The third P° level of four bosons on a centre of charge 6, by projecting the repulsion

Four identical spinless bosons of unit mass and charge −1 move around a fixed charge Z = 6. In the continuum and in atomic units, H = Σᵢ(pᵢ²/2 − 6/rᵢ) + Σᵢ<ⱼ 1/rᵢⱼ. The sector P° has L = 1 and odd parity, with multiplets at E₁ ≤ E₂ ≤ …. Enclose E₃.

Bounds and ranges are rounded outwards (lower ends down, upper ends up), with the blocks' levels rounded down. The shares kept and each step's gap come from the printed numbers.

Without repulsion the orbitals lie at −18/n², and P° begins with 1s³2p at −58.5; 1s³3p at −56; 1s³4p at −55.125; 1s³5p at −54.72. So E₃ ≥ −55.125. As Z → ∞ the third level becomes 1s³4p. The hydrogenic Slater integrals of 1s³4p, in units of Z, are F⁰ = 5/8 for 1s²; F⁰ = 120149/1953125, G¹ = 270144/48828125 for 1s4p.

For a projector P on pair functions, Cauchy–Schwarz gives 1/r₁₂ ≥ P(P r₁₂ P)⁻¹P (Bazley). With a single function this replaces ⟨1/r₁₂⟩ by 1/⟨r₁₂⟩. At Z = 6 the six pairs of 1s³4p P° are:
pair | number | ⟨1/r₁₂⟩ | ⟨r₁₂⟩ | share kept
1s² S | 3 | F⁰ = 3.750 | 0.3646 | 73%
1s4p P° | 3 | F⁰ + G¹/3 = 0.3802 | 3.842 | 68%
Summed over pairs, that keeps 9.01 of a repulsion of 12.4.

Let P cover all pairs from 1s, 2p–4p, so that a boson outside this set feels no repulsion. Lower all omitted orbitals of each l to the first of them, written for instance ≥5p (Fox). This comparison Hamiltonian splits into blocks. The inner block, with all four in the set, has 21 states, starting at −46.910, −46.236 and −45.452. The others have infinitely degenerate levels. Here are the lowest few, one for each symmetry of the core, which is named by its largest component:
1s³ S + ≥5p: −45.721 − 18/25 ≥ −46.441
1s²2p P° + ≥2s: −35.369 − 18/4 ≥ −39.869
The first undercuts −45.452, so E₃ ≥ −46.441.

Next we add hydrogenic shells or compact orbitals r^(l+j) exp(−12r), j = 0, 1, …, whose one-boson levels are also replaced by lower bounds. Compact (1,1) means one s and one p in all. At each step E₃ lies above the lesser of the two block columns, and below full CI in the same orbitals, all verified in interval arithmetic. Gaps are relative to 11.298, the best CI energy's rise above −55.125, and times leave out the integrals and the other moves.
step | added | states | inner block's third level | lowest other block | CI | gap | seconds | other moves tried, and their gaps
1 | 1s, 2p–4p | 21 | −45.452 | S + ≥5p at −46.441 | −40.975 | 48% | 0.06 | –
2 | 5p–6p | 80 | −46.005 | S + ≥7p at −46.084 | −43.033 | 27% | 0.02 | compact (1,1): 34%
3 | compact (1,1) | 276 | −44.737 | S + ≥7p at −44.816 | −43.327 | 13% | 0.08 | 7p: 26%
4 | compact (2,2,1) | 1148 | −44.232 | S + ≥7p at −44.314 | −43.654 | 5.8% | 0.2 | 7p: 12%
5 | compact (3,3,2,1) | 3726 | −44.057 | S + ≥7p at −44.141 | −43.776 | 3.2% | 0.7 | 7p: 5.1%
6 | compact (5,4,3,2) | 10623 | −43.988 | S + ≥7p at −44.075 | −43.822 | 2.2% | 2.0 | 7p: 2.5%
7 | 7p | 13184 | −43.988 | S + ≥8p at −43.989 | −43.822 | 1.5% | 2.7 | compact (7,6,5,4,3): 1.7%
8 | compact (7,6,5,4,3) | 73776 | −43.937 | S + ≥8p at −43.939 | −43.827 | 0.99% | 16 | 8p: 1.5%; 3d: 1.5%
Step 2 moves the limiting block's ≥5p to ≥7p, worth 18(1/25 − 1/49) = 0.353, and the bound, now set by S + ≥7p, gains 0.357. Step 7 moves the limiting block's ≥7p to ≥8p, worth 18(1/49 − 1/64) = 0.0861, and the bound, now set by S + ≥8p, gains 0.086. The block S + ≥8p still limits the last step. Further shells weren't added, within the limits set on the ladder. Thus −43.939 ≤ E₃ ≤ −43.827, from step 8.

These diagnostics are uncertified, and use unrounded values. The last CI state's repulsion of 10.2 comes mainly from the pair symmetries below. The fourth column is the share that the projection misses in each step's own CI state. The last is how far the third inner level, whichever state that then is, falls if this symmetry's repulsion is dropped.
symmetry | pairs | repulsion | missed at steps 1–8 | fall
S | 3.00 | 9.64 | 26%, 26%, 6.5%, 2.9%, 2.0%, 1.6%, 1.6%, 1.1% | 10.3
P° | 3.00 | 0.564 | 33%, 1.8%, 1.6%, 1.1%, 0.75%, 0.55%, 0.57%, 0.30% | 0.855
In all 0.11 is missed, 98% of it in S pairs, against a last gap of 0.112 that includes a drop of 0.002 to the block S + ≥8p. Traces aside, the CI state (in brackets, the inner block's) has 2.997 (2.997) s and 1.003 (1.003) p bosons, and in unscreened orbitals it includes 64% (65%) 1s³5p, 24% (23%) 1s³6p, 3.7% (3.9%) 1s³3p and 3.0% (3.0%) 1s³2p.

The P° continuum starts at the lowest S level of three bosons, which a separate calculation puts in [−43.56, −43.55]. So E₃ is bound by 0.26 to 0.39. Step 8's other eigenvalues put E₁ in [−44.771, −44.648] and E₂ in [−44.153, −44.041]. With the inner block's next level in place of its third, the best step gives only E₄ ≥ −43.939, which proves no gap above E₃.

Beyond first order, Δ = E₃ + (49/32)Z² − 2.06508Z lies in [−1.205, −1.092]. Projection and CI at other charges give:
Z = 4 (1s, 2p–8p + 25 compact): E₃ in [−17.455, −17.328], Δ in [−1.216, −1.088]
Z = 10 (1s, 2p–5p + 25 compact): E₃ in [−133.803, −133.558], Δ in [−1.329, −1.083]